Ground state of a quantum graph with two independent loops and eight Dirichlet ends

The wires are AB, BC, BD, CE, CF, DE, FG, FH, HI, HJ, HK, IL, JL, KM, DO, EO, GO, GO, IO, JO, KO, LO of length 1. On each, the Hamiltonian is −d²/dx². At an end marked O, ψ = 0. At the vertices A to M, ψ is continuous and its outgoing slopes add up to zero. Bound the lowest level λ₁.

Bounds are rounded outwards (lower ones down, upper ones up), and the tabulated energies are rounded up. Gaps come from the printed bounds.

The total length is 22, and cutting AB or KM would isolate a part from O, so rearrangement onto an interval with one free end gives λ₁ ≥ π²/1936 ≥ 0.00509.

The torsion function w solves −w″ = 1. Its vertex values, named after the vertices, obey Σ(own − neighbour's)/ℓ = Σℓ/2, summed over a vertex's wires, of lengths ℓ:

2A − 2B = 1
−2A + 6B − 2C − 2D = 3
−2B + 6C − 2E − 2F = 3
−2B + 6D − 2E = 3
−2C − 2D + 6E = 3
−2C + 6F − 2G − 2H = 3
−2F + 6G = 3
−F + 4H − I − J − K = 2
−2H + 6I − 2L = 3
−2H + 6J − 2L = 3
−2H + 6K − 2M = 3
−2I − 2J + 6L = 3
−2K + 2M = 1

So (A, B, C, D, E, F, G, H, I, J, K, L, M) = (333, 300, 272, 196, 189, 228, 109, 204, 144, 144, 168, 129, 201)/66.

wire | ℓ | w, with x from the first end | maximum | ∫w | ∫w²
AB | 1 | 111/22 − x²/2 | 111/22 at A | 161/33 | 23.82
BC | 1 | 50/11 + 5x/66 − x²/2 | 4.548 at x = 5/66 | 53/12 | 19.52
BD | 1 | 50/11 − 71x/66 − x²/2 | 50/11 at B | 169/44 | 14.96
CE | 1 | 136/33 − 25x/33 − x²/2 | 136/33 at C | 118/33 | 12.92
CF | 1 | 136/33 − x/6 − x²/2 | 136/33 at C | 3.871 | 15.02
DE | 1 | 98/33 + 13x/33 − x²/2 | 3.047 at x = 13/33 | 3 | 9.00
FG | 1 | 38/11 − 43x/33 − x²/2 | 38/11 at F | 29/11 | 7.22
FH | 1 | 38/11 + 3x/22 − x²/2 | 3.464 at x = 3/22 | 3.356 | 11.28
HI | 1 | 34/11 − 9x/22 − x²/2 | 34/11 at H | 2.720 | 7.47
HJ | 1 | 34/11 − 9x/22 − x²/2 | 34/11 at H | 2.720 | 7.47
HK | 1 | 34/11 − x/22 − x²/2 | 34/11 at H | 2.902 | 8.44
IL | 1 | 24/11 + 3x/11 − x²/2 | 2.219 at x = 3/11 | 71/33 | 4.63
JL | 1 | 24/11 + 3x/11 − x²/2 | 2.219 at x = 3/11 | 71/33 | 4.63
KM | 1 | 28/11 + x − x²/2 | 67/22 at M | 95/33 | 8.31
DO | 1 | 98/33 − 163x/66 − x²/2 | 98/33 at D | 69/44 | 3.20
EO | 1 | 63/22 − 26x/11 − x²/2 | 63/22 at E | 50/33 | 2.98
GO | 1 | 109/66 − 38x/33 − x²/2 | 1.652 at G | 10/11 | 1.06
GO | 1 | 109/66 − 38x/33 − x²/2 | 1.652 at G | 10/11 | 1.06
IO | 1 | 24/11 − 37x/22 − x²/2 | 24/11 at I | 1.174 | 1.78
JO | 1 | 24/11 − 37x/22 − x²/2 | 24/11 at J | 1.174 | 1.78
KO | 1 | 28/11 − 45x/22 − x²/2 | 28/11 at K | 1.356 | 2.38
LO | 1 | 43/22 − 16x/11 − x²/2 | 43/22 at L | 35/33 | 1.44

For a positive function, the least value of −w″/w is a lower bound (Barta), so λ₁ ≥ 1/max w ≥ 0.1981. As a trial state, w gives λ₁ ≤ ∫w/∫w² ≈ 54.77/170.4, at most 0.3215.

Grounding one more vertex (ψ = 0 there) gives a lowest level of at most λ₂. The new torsion function peaks at 3.016 for A, 2.852 for B, 2.705 for C, 2.967 for D, 3.422 for E, 15/4 for F, 4.748 for G, 9/2 for H, 4.882 for I, 4.882 for J, 4.877 for K, 4.948 for L and 4.969 for M. With C grounded it has A = 57/26, B = 22/13, D = 18/13, E = 25/26, F = 210/127, G = 267/254, H = 306/127, I = 240/127, J = 240/127, K = 280/127, L = 447/254, M = 687/254 and peaks at M, so Barta gives λ₂ ≥ 0.369.

With more digits, the energy of w is 54.76515/170.3765 ≈ 0.321436, and its variance is 22/170.3765 − 0.321436² ≈ 0.025805. Temple's bound is 0.321436 − 0.025805/(0.369 − 0.321436), which leaves nothing. Each further step solves −v″ = w and replaces w by v. The table gives its energy and variance, and Temple's bound both with λ₂ ≥ 0.369 and with λ₂ ≥ 0.52, which an exact count of levels proves.

step | upper | variance | lower, with 0.369 | with 0.52 | smaller gap/upper | time so far
1 | 0.32144 | 0.025805 | no bound | 0.1914 | 40% | <1 ms
2 | 0.3013 | 0.00189 | 0.2733 | 0.2926 | 2.9% | 3 ms
3 | 0.2960 | 0.000563 | 0.2882 | 0.2934 | 0.88% | 6 ms
4 | 0.2942526 | 0.000179 | 0.29185 | 0.29345 | 0.27% | 8 ms

With the bound on λ₂ at 1.77 times the last energy, this converges slowly. On a wire of length ℓ, a solution of energy k² is fixed by its end values, which allows an exact count. The number of levels below k² is Σ⌊kℓ/π⌋ plus the number of negative Gaussian pivots of the vertex matrix with diagonal Σ cot kℓ and off-diagonals −1/sin kℓ.

Here every kℓ is below π, so only the pivots count.

k | pivots, A to M | count
0.5417 | 1.66, 2.72, 3.60, 3.07, 1.60, 1.97, 3.07, 3.55, 3.93, 3.64, 3.14, 1.70, 0.0031 | 0
0.5418 | 1.66, 2.72, 3.60, 3.07, 1.60, 1.96, 3.07, 3.54, 3.92, 3.63, 3.13, 1.69, −0.011 | 1

The count alone gives 0.29343 ≤ λ₁ ≤ 0.29355. The iteration's best lower bound is sharper, so in all 0.29345 ≤ λ₁ ≤ 0.29355.